Linear H₄³⁺ along a magnetic field of 2.4e8 T

Nuclei of charges 1, 1, 1 and 1 are fixed on the z axis at −0.3, −0.1, 0.1 and 0.3, at distances r₁, r₂, r₃ and r₄ from the electron. In atomic units the nonrelativistic electron has H = ½(p + A)² − 500 − 1/r₁ − 1/r₂ − 1/r₃ − 1/r₄, with A = 500(−y, x, 0), so B = 1000, and the lowest Landau level is at 0. In the 3D continuum, enclose E, the lowest level with L_z = −3.

Bounds, including those on constants and percentages, are rounded outwards (lower ones down, upper ones up), as are the least and greatest depths. Gaps and percentages come from the printed numbers.

A share 0.022 of p²/2 holds the united charge's level n = 4 at −0.5/0.022, and lowers the Landau level by 2000(1 − √0.978) ≈ 22.1, so E ≥ −44.9.

The Landau level n costs 1000n. Let Vₙ(z) be the attraction's element between levels 0 and n. A unit charge at the origin has V₀ = √500·[(15 − 18ζ² + 12ζ⁴ − 8ζ⁶)g + 30ζ − 16ζ³ + 8ζ⁵]/48, with ζ = √500·|z| and g = √π exp(ζ²) erfc ζ. That peaks at (5/16)√(500π) ≤ 12.39, where (Vₙ/V₀)² = 1/16, 9/640 and 5/1024 for n = 1, 2, 3, and falls as 1/|z| − 0.004/|z|³. On n ≥ 1, a computed matrix norm gives 1/r ≤ 0.43n√B, so the attraction uses at most 4·0.43/√1000 ≤ 0.055 of those levels' cost. Completing the square on them puts E between the lowest levels of the 1D wells V₀ (of all the nuclei) and
  W = V₀ + Y/0.945,  Y = Σ Vₙχₙ over all n ≥ 1.
Freezing z gives χₙ = Vₙ/(1000n), and Schur's test allows the smoothed χₙ = (1000n + ½p_z²)⁻¹Vₙ. The table's Y is summed from unrounded Vₙ.
z | axial attraction | V₀ | V₁ | V₂ | frozen Y | smoothed Y
0 | 26.7 | 21.6 | 1.67 | 0.33 | 0.0028 | 0.0032
0.1 | ∞ | 24.0 | 3.49 | 1.5 | 0.014 | 0.012
0.2 | 25.3 | 20.3 | 1.62 | 0.33 | 0.0027 | 0.0030
0.3 | ∞ | 21.0 | 3.32 | 1.5 | 0.012 | 0.011
0.3225 | 52.9 | 19.9 | 2.87 | 1.2 | 0.0091 | 0.0084
0.345 | 30.1 | 18.2 | 2.11 | 0.72 | 0.0047 | 0.0047
0.39 | 18.0 | 14.8 | 1.00 | 0.21 | 0.0010 | 0.0012
0.48 | 11.2 | 10.5 | 0.281 | 0.025 | 7.9e-5 | 8.8e-5
0.75 | 5.89 | 5.82 | 0.0324 | 5.5e-4 | 1.0e-6 | 1.1e-6
2.1 | 1.93 | 1.92 | 9.22e-4 | 1.1e-6 | 8.5e-10 | 8.5e-10

The nodes of u″ = −q²u, q² = 2(depth + ε), count the levels below ε. Take ε = −19.2 with the frozen W's greatest depth in each step, and ε = −17.3 with V₀'s least. Start from u′(0) = 0, by symmetry, and carry q and u′/u unrounded.
z | greatest | q | final u′/u | least | q | final u′/u
0 to 0.05 | 22.6 | 2.61 | −0.342 | 21.5 | 2.90 | −0.423
0.05 to 0.08 | 23.8 | 3.03 | −0.625 | 22.5 | 3.22 | −0.745
0.08 to 0.13 | 24 | 3.10 | −1.15 | 23 | 3.38 | −1.37
0.13 to 0.16 | 23.1 | 2.79 | −1.43 | 21.5 | 2.90 | −1.70
0.16 to 0.2 | 21.6 | 2.19 | −1.72 | 20.3 | 2.45 | −2.08
0.2 to 0.27 | 21.1 | 1.95 | −2.26 | 20.2 | 2.41 | −2.92
0.27 to 0.33 | 21.3 | 2.05 | −2.91 | 19.3 | 2.00 | −3.83
0.33 to 0.37 | 19.4 | 0.632 | −3.31 | 16.1 | 1.55i | −4.41
0.37 to 0.42 | 16.3 | 2.41i | −3.62 | 13 | 2.93i | −5.10
0.42 to 0.52 | 13.1 | 3.49i | −3.76 | 9.35 | 3.99i | −6.95
Beyond 0.52 the depths 9.37 and 0 add a node if u′/u < −4.43 and −5.88. With 0 and 1 nodes in z > 0, −19.2 ≤ E ≤ −17.3.

With fine steps, and χ₁ to χ_N smoothed and used in the trial f(z)(|0⟩ + Σχₙ|n⟩):
N | lower | upper | gap/binding | seconds
0 | −18.3156 | −18.3085 | 0.039% | 0.7
1 | −18.3155 | −18.3138 | 0.0093% | 0.7
3 | −18.3155 | −18.3142 | 0.0071% | 0.7
10 | −18.3155 | −18.3142 | 0.0071% | 0.7
Relative gaps use the electron's binding energy at the best upper bound, 18.3142, or about 498 eV. The adiabatic approximation, which keeps V₀ alone, has its level between −18.3092 and −18.3085. So the fine steps account for a gap of at most 0.0039%, and that approximation misses between 0.027% and 0.039% of the binding. The binding energy is overstated 2.5 times by the shared kinetic energy.

The adiabatic state has ⟨V₀⟩ ≈ 20.6 and √⟨z²⟩ ≈ 0.233 (uncertified), and rms distance from the axis √(8/1000) ≈ 0.0894.

At spacing R the nuclei repel with (13/3)/R:
R | E from | to | total from | to
0.05 | −24.772 | −24.768 | 61.894 | 61.899
0.1 | −22.523 | −22.520 | 20.810 | 20.814
0.15 | −20.270 | −20.267 | 8.618 | 8.622
0.2 | −18.316 | −18.314 | 3.350 | 3.353
0.3 | −15.311 | −15.309 | −0.867 | −0.864
0.4 | −13.186 | −13.184 | −2.353 | −2.350
0.8 | −8.805 | −8.803 | −3.389 | −3.386
These points don't bracket a minimum. A lone H with L_z = −3 has its lowest level between −4.309 and −4.308, below every total here.